Pairing of 10 active neutrons in the orbits above ²⁰⁸Pb: quasi-spin bounds

Above a frozen core, the model keeps five levels (g9/2, i11/2, j15/2, d5/2, s1/2) at ε = 0, 0.8, 1.4, 1.6, 2 MeV, with room for Ω = 5, 6, 8, 3, 1 time-reversed pairs. All 10 neutrons are paired (seniority 0). With p_j pairs in level j, and S₊ = Σ S_j₊ creating a pair in any state,
H = 1.6 p₂ + 2.8 p₃ + 3.2 p₄ + 4 p₅ − G S₊S₋, G = 0.08 MeV.
Bound the lowest energy E in this sector.

Bounds are rounded outwards (lower ones down, upper ones up), and the terms that go into them to the safe side. Gaps come from the printed numbers, unless stated otherwise.

The levels are quasi-spins 5/2, 3, 4, 3/2, 1/2, with S_j₊S_j₋ = p_j(Ω_j − p_j + 1). The Fermi sea p = (5, 0, 0, 0, 0) gives E ≤ 0 − 0.08·(5·1) = −0.4. The total quasi-spin is ≤ 23/2, so its Casimir gives S₊S₋ ≤ 5·19 = 95 and E ≥ 0 − 0.08·95 = −7.6. The state φ that attains 95 fills each level to 5/23, and has energy (5/23)·45.6 − 7.6 ≤ 2.314.

Schur complement. The state φ draws 5 of 23 places without replacement, so its energy variance is (5·18/22)·[124.8/23 − (45.6/23)²] ≤ 6.1174. Orthogonal to φ the quasi-spin is ≤ 21/2, so S₊S₋ ≤ 4·18 and H ≥ 0 − 0.08·72 = −5.76. With φ's energy rounded down, the lower root of (2.313 − E)(−5.76 − E) = 6.1174 gives E ≥ −6.458.

Pair vibrations (RPA). Close the lowest level, with five pairs and energy 0. Let b = S_j₋/√Ω_j above and S_j₊/√Ω_j below. Then b†b is at most the number of excitations and [b, b†] ≤ 1, so Bogoliubov's sum of squares for true bosons, if stable, still bounds H from below. Give the bosons the coupling 0.052, and bound the other 0.028 of G by the Casimir. The modes solve
5/z + 6/(1.6 − z) + 8/(2.8 − z) + 3/(3.2 − z) + 1/(4 − z) = 1/0.052.
At z = 0.6415 the left side is at most 7.79424 + 6.25979 + 3.70628 + 1.17257 + 0.29776 < 1/0.052, so this chemical potential is stable, and the root below that is ≤ 0.6415. Its shift from the closed level gives the zero-point energy, so E ≥ 0 − (0.6415 − 0) − 0.028·95 ≥ −3.302.

Two-level pieces. Write H as a sum of four pieces, each with one step of the spectrum and a share of G, so that E is at least the sum of their minima. With q pairs above level k, a piece is tridiagonal in q, for two quasi-spins that Perron–Frobenius makes maximal.
k | piece | quasi-spins | q | lowest ≥
1 | 1.6 q − 0.05728 S₊S₋ | 5/2, 9 | 0 to 5 | −1.0536
2 | 1.2 q − 0.02256 S₊S₋ | 11/2, 6 | 0 to 5 | −0.9956
3 | 0.4 q − 0.00008 S₊S₋ | 19/2, 2 | 0 to 4 | −0.0061
4 | 0.8 q − 0.00008 S₊S₋ | 11, 1/2 | 0 to 1 | −0.0073
Piece 1 has diagonal (−0.2864, 0.11072, 0.73696, 1.59232, 2.6768, 3.9904) and off-diagonal −0.05728·(√90, √272, √432, √480, √350). Shifted by 1.0536, its pivots are 0.767, 0.779, 0.646, 0.450, 0.234, 0.13 > 0.
Piece 3 has diagonal (−0.006, 0.39456, 0.79544, 1.19664, 1.59816) and off-diagonal −0.00008·(√300, √384, √306, 12). Shifted by 0.0061, its pivots are 0.000100, 0.381, 0.802, 1.20, 1.6 > 0.
Piece 4 has diagonal (−0.0072, 0.79384) and off-diagonal −0.00008·(√90). Shifted by 0.0073, its pivots are 0.000100, 0.80 > 0.
Summing all four, E ≥ −2.063.

Cauchy–Schwarz. With weights w = 0.355, 0.2945, 0.2486, 0.0807, 0.0212 of sum 1, S₊S₋ ≤ Σ S_j₊S_j₋/w_j, so H ≥ Σ f_j(p_j) with convex f_j:
f₁ = −(0.08/0.355) p(6 − p), increments −1.127, −0.676, −0.225, 0.225, 0.676
f₂ = 1.6 p − (0.08/0.2945) p(7 − p), increments −0.030, 0.513, 1.057, 1.600, 2.143, 2.687
f₃ = 2.8 p − (0.08/0.2486) p(9 − p), increments 0.226, 0.869, 1.513, 2.156, 2.800, 3.444, 4.087, 4.731
f₄ = 3.2 p − (0.08/0.0807) p(4 − p), increments 0.226, 2.209, 4.191
f₅ = 4 p − (0.08/0.0212) p(2 − p), increments 0.226
The 5 smallest increments end at 0.225 (next: 0.226) and give p = (4, 1, 0, 0, 0), so E ≥ −1.8029 − 0.0299 + 0 + 0 + 0 ≥ −1.833.

The projected BCS state (S₁₊ + 0.25 S₂₊ + 0.14 S₃₊ + 0.13 S₄₊ + 0.1 S₅₊)⁵|0⟩/5! has a squared norm of about 5.87, the t⁵ coefficient of (1 + t)⁵ (1 + 0.0625 t)⁶ (1 + 0.0196 t)⁸ (1 + 0.0169 t)³ (1 + 0.01 t). It has ⟨p⟩ ≈ 3.79, 0.747, 0.330, 0.107, 0.0213 and, from unrounded values, Σ 2ε_j⟨p_j⟩ ≤ 2.54804 and ⟨S₊S₋⟩ ≥ 48.62552, so E ≤ 2.54804 − 0.08·48.62552 ≤ −1.3420. Barta's least and greatest local energies Hψ/ψ for a converged ψ > 0 (86 components, 20 ms) give −1.3689 ≤ E ≤ −1.3688, with ⟨p⟩ ≈ 3.82, 0.724, 0.336, 0.0967, 0.0206. That upper bound is a gain of 0.9688 MeV on the sea, of which this projected state misses 2.8%.

The column G = 0.08 gives the gap from each lower bound above to −1.3688, as a share of that gain. The other two use their own gains, and retuned, unrounded bounds.
method | G = 0.02 | G = 0.08 | G = 0.32 | time
Casimir | 9267% | 643% | 46% | <1 ms
Schur | 10037% | 525% | 16% | <1 ms
bosons | 3.1% | 200% | 24% | 0.1 s
two-level pieces | 63% | 72% | 2.3% | 80 ms
Cauchy–Schwarz | 0.17% | 48% | 18% | 80 ms